A ±J spin glass on the square lattice, repeating every 25 sites

The infinite square lattice consists of the integer points (x, y), with metric R² = x² + y². Spins σ = ±1 have H = −Σ J σσ′, with bonds on the pairs at R² = 1. The couplings have periods (5,0) and (0,5). Counting x from 0 along each row, the rows y = 0 to 4 of a cell are abcde, fghij, klmno, pqrst, uvwxy. Two letters name a bond, which may cross into the next cell. Unless listed, J = 1.

Sample 1: J = −1 on ae, bc, fj, kl, mr, ot.
Sample 2: J = −1 on au, di, ey, fk, lm, mr, sx, uy, vw.
Sample 3: J = −1 on bc, fj, fk, kl, ot, pu, qv, uv, uy, vw, wx.
Sample 4: J = −1 on bv, ey, fj, fk, gl, kl, ko, mn, pq, rs.

Bound each sample's ground-state energy per cell, E₀, over all configurations of the infinite lattice.

Per cell, E = −S + 2W, where S is the sum of the strengths |J|, and W is that sum over the broken (positive) terms. A loop with a negative product of J is frustrated: it must break a bond. If such loops are weighted so that those through each term add to at most its strength, their total weight is at most W. Those tried here repeat no letter, and loops must close in the infinite lattice.

Sample 1 has S = 50. Its shortest candidates have 4 terms (aeyu, bchg, bcwv, fglk, fjok, klqp, kotp, lmrq, mnsr, nots), and the best weights give W ≥ 11/2. Breaking ae, bc in every cell and fk, kl, ko, lq, mr, ns, ot in 1/2 of the cells would pay for these, but gives afjeyu no break. Allowing up to 6, 8 terms (32, 118 candidates) gives 35/6, 6.
The certificate puts weight 1 on bchg, fglk, lmrq, nots, afjidxyu, abvuptye. So E₀ ≥ −50 + 2·6 = −38.
Setting σ = +1 on the whole cell breaks ae, bc, fj, kl, mr, ot, so W = 6 and E₀ = −38. The shortest loops proved 92% of W. A ground state can break terms with spare strength only at zero density, and here these are cd, cw, de, ej, hi, hm, in, jo, ko, kp, mn, pq, qv, rs, rw, sx, vw, wx.

Sample 2 has S = 50. Its shortest candidates have 4 terms (abvu, aeyu, bcwv, cdih, deji, deyx, fglk, fjok, ghml, mnsr, ptyu, qrwv, rsxw, styx), and the best weights give W ≥ 8.
The certificate puts weight 1 on abvu, cdih, deyx, fjok, ghml, mnsr, ptyu, qrwv. So E₀ ≥ −50 + 2·8 = −34.
Setting σ = −1 only on r, w, x, and reversing all spins with each step of (0,5), breaks bv, di, fk, lm, qr, rs, uy, xy, so W = 8 and E₀ = −34. Strength is spare on ae, af, bc, bg, cw, ej, fg, ij, in, kl, kp, lq, no, ot, pq, st, sx, wx.

Sample 3 has S = 50. Its shortest candidates have 4 terms (abvu, aejf, aeyu, bchg, cdxw, klqp, kotp, nots, pqvu, rsxw), and the best weights give W ≥ 6.
The certificate puts weight 1 on abvu, aejf, bchg, klqp, nots, rsxw. So E₀ ≥ −50 + 2·6 = −38.
Setting σ = +1 only on k, p, v, and reversing all spins with each step of (5,0), breaks ae, bc, bv, ot, pq, wx, so W = 6 and E₀ = −38.

Sample 4 has S = 50. Its shortest candidates have 4 terms (abvu, aejf, aeyu, bcwv, deyx, fglk, fjok, ghml, hinm, kotp, pqvu, rsxw), and the best weights give W ≥ 8.
The certificate puts weight 1 on aejf, bcwv, deyx, fglk, hinm, kotp, pqvu, rsxw. So E₀ ≥ −50 + 2·8 = −34.
Setting σ = +1 only on k, l, m, q, r, v breaks ey, fj, hm, kl, kp, rw, uv, vw, so W = 8 and E₀ = −34. Strength is spare on ab, au, bg, cd, ch, di, gh, ij, jo, lm, lq, mr, no, ns, qr, st, ty, uy.

All this took 1 s.